Anticommutation bounds for the Γ model on a 14-site fragment of the triangular lattice

With Pauli matrices X, Y, Z on 14 sites, H is the sum of
−YᵢZⱼ − ZᵢYⱼ on i–j = 1–3, 2–4, 6–7, 9–10, 11–13, 12–14
−XᵢZⱼ − ZᵢXⱼ on i–j = 1–2, 3–4, 5–6, 7–9, 11–12, 13–14
−XᵢYⱼ − YᵢXⱼ on i–j = 2–3, 4–5, 7–8, 10–11, 12–13
Bound its lowest eigenvalue E₀.

Bounds, including those on the stars' eigenvalues, are rounded outwards (lower ones down, upper ones up). Percentages come from the printed bounds.

The 34 terms alone give E₀ ≥ −34×1 = −34. If strings P anticommute in pairs, (Σ cP)² = Σ c². Split H into such groups, and add up their minima:
  −Y₁Z₃ − Z₁X₂ ≥ −√2
  −Z₁Y₃ − X₁Z₂ − Y₂X₃ ≥ −√3
  −Y₂Z₄ − Z₃X₄ − X₂Y₃ ≥ −√3
  −Z₂Y₄ − X₃Z₄ − X₄Y₅ ≥ −√3
  −Y₆Z₇ − X₇Z₉ − Y₇X₈ ≥ −√3
  −Z₆Y₇ − Z₇X₉ − X₇Y₈ ≥ −√3
  −Y₉Z₁₀ − Y₁₀X₁₁ ≥ −√2
  −Z₉Y₁₀ ≥ −1
  −Y₁₁Z₁₃ − X₁₃Z₁₄ ≥ −√2
  −Z₁₁Y₁₃ − X₁₁Z₁₂ − X₁₀Y₁₁ ≥ −√3
  −Y₁₂Z₁₄ − Z₁₃X₁₄ − X₁₂Y₁₃ ≥ −√3
  −Z₁₂Y₁₄ − Z₁₁X₁₂ − Y₁₂X₁₃ ≥ −√3
  −X₅Z₆ ≥ −1
  −Z₅X₆ − Y₄X₅ ≥ −√2
So E₀ ≥ −4×√2 − 8×√3 − 2×1 ≥ −21.514.

Halving some terms between two groups does better:
  −Y₁Z₃ − Z₁X₂ − 0.5Y₂X₃ ≥ −1.5
  −Z₁Y₃ − X₁Z₂ − 0.5Y₂X₃ ≥ −1.5
  −Y₂Z₄ − Z₃X₄ − Y₄X₅ ≥ −√3
  −Z₂Y₄ − X₃Z₄ − X₂Y₃ ≥ −√3
  −Y₆Z₇ − X₇Z₉ − Y₇X₈ ≥ −√3
  −Z₆Y₇ − Z₇X₉ − X₇Y₈ ≥ −√3
  −Y₉Z₁₀ − 0.5X₁₀Y₁₁ ≥ −√1.25
  −Z₉Y₁₀ − 0.5X₁₀Y₁₁ ≥ −√1.25
  −Y₁₁Z₁₃ − Z₁₁X₁₂ − Y₁₀X₁₁ ≥ −√3
  −Z₁₁Y₁₃ − Z₁₃X₁₄ − Y₁₂X₁₃ ≥ −√3
  −Y₁₂Z₁₄ − X₁₁Z₁₂ − 0.5X₁₂Y₁₃ ≥ −1.5
  −Z₁₂Y₁₄ − X₁₃Z₁₄ − 0.5X₁₂Y₁₃ ≥ −1.5
  −X₅Z₆ − 0.5X₄Y₅ ≥ −√1.25
  −Z₅X₆ − 0.5X₄Y₅ ≥ −√1.25
So E₀ ≥ −4×1.5 − 6×√3 − 4×√1.25 ≥ −20.865.

Or split H into stars, each with half of each of one site's bonds. Their lowest eigenvalues are at least −1.367 for {1,5,6,9,10,14}, −1.708 for {2,3,4,7,11,12,13} and −1 for {8}, so E₀ ≥ −21.158.

From above, take a stabilizer state with Y₉Z₁₀ = Z₉Y₁₀ = X₁Z₂ = Z₁X₂ = X₃Z₄ = Z₃X₄ = X₅Z₆ = Z₅X₆ = X₁₁Z₁₂ = Z₁₁X₁₂ = X₁₃Z₁₄ = Z₁₃X₁₄ = X₇Y₈ = Y₇X₈ = +1. The other 20 terms average 0, as each anticommutes with one of these (Y₁Z₃ with X₁Z₂, Z₁Y₃ with X₁Z₂, Y₂Z₄ with X₁Z₂, Z₂Y₄ with Z₁X₂, Y₆Z₇ with X₅Z₆, Z₆Y₇ with Z₅X₆, Y₁₁Z₁₃ with X₁₁Z₁₂, Z₁₁Y₁₃ with X₁₁Z₁₂, …). So E₀ ≤ −14×1 = −14.

A Lanczos vector on 16,384 states certifies E₀ ≤ −18.68031. Relative to that upper bound, the groups are 12% off, the stars 13% and the stabilizer state 25%. A moment bound minimizes ⟨H⟩ requiring only ⟨O†O⟩ ≥ 0, for O in the span of 1 and:
  the 42 single Paulis (819 moments after symmetry, 0.2 s): no gain over −34
  the 34 terms, knowing only which anticommute (Lovász): E₀ ≥ −20.794, 11% off
  the terms, with their true products (502 moments, 0.1 s): E₀ ≥ −20.666, 11% off

Uncertified means of each type of term:
term | Lovász | last relaxation | a ground state
YZ | 0.647 | 0.637 | 0.540
ZY | 0.647 | 0.641 | 0.597
XZ | 0.647 | 0.641 | 0.597
ZX | 0.647 | 0.637 | 0.540
XY | 0.526 | 0.532 | 0.480
YX | 0.526 | 0.535 | 0.527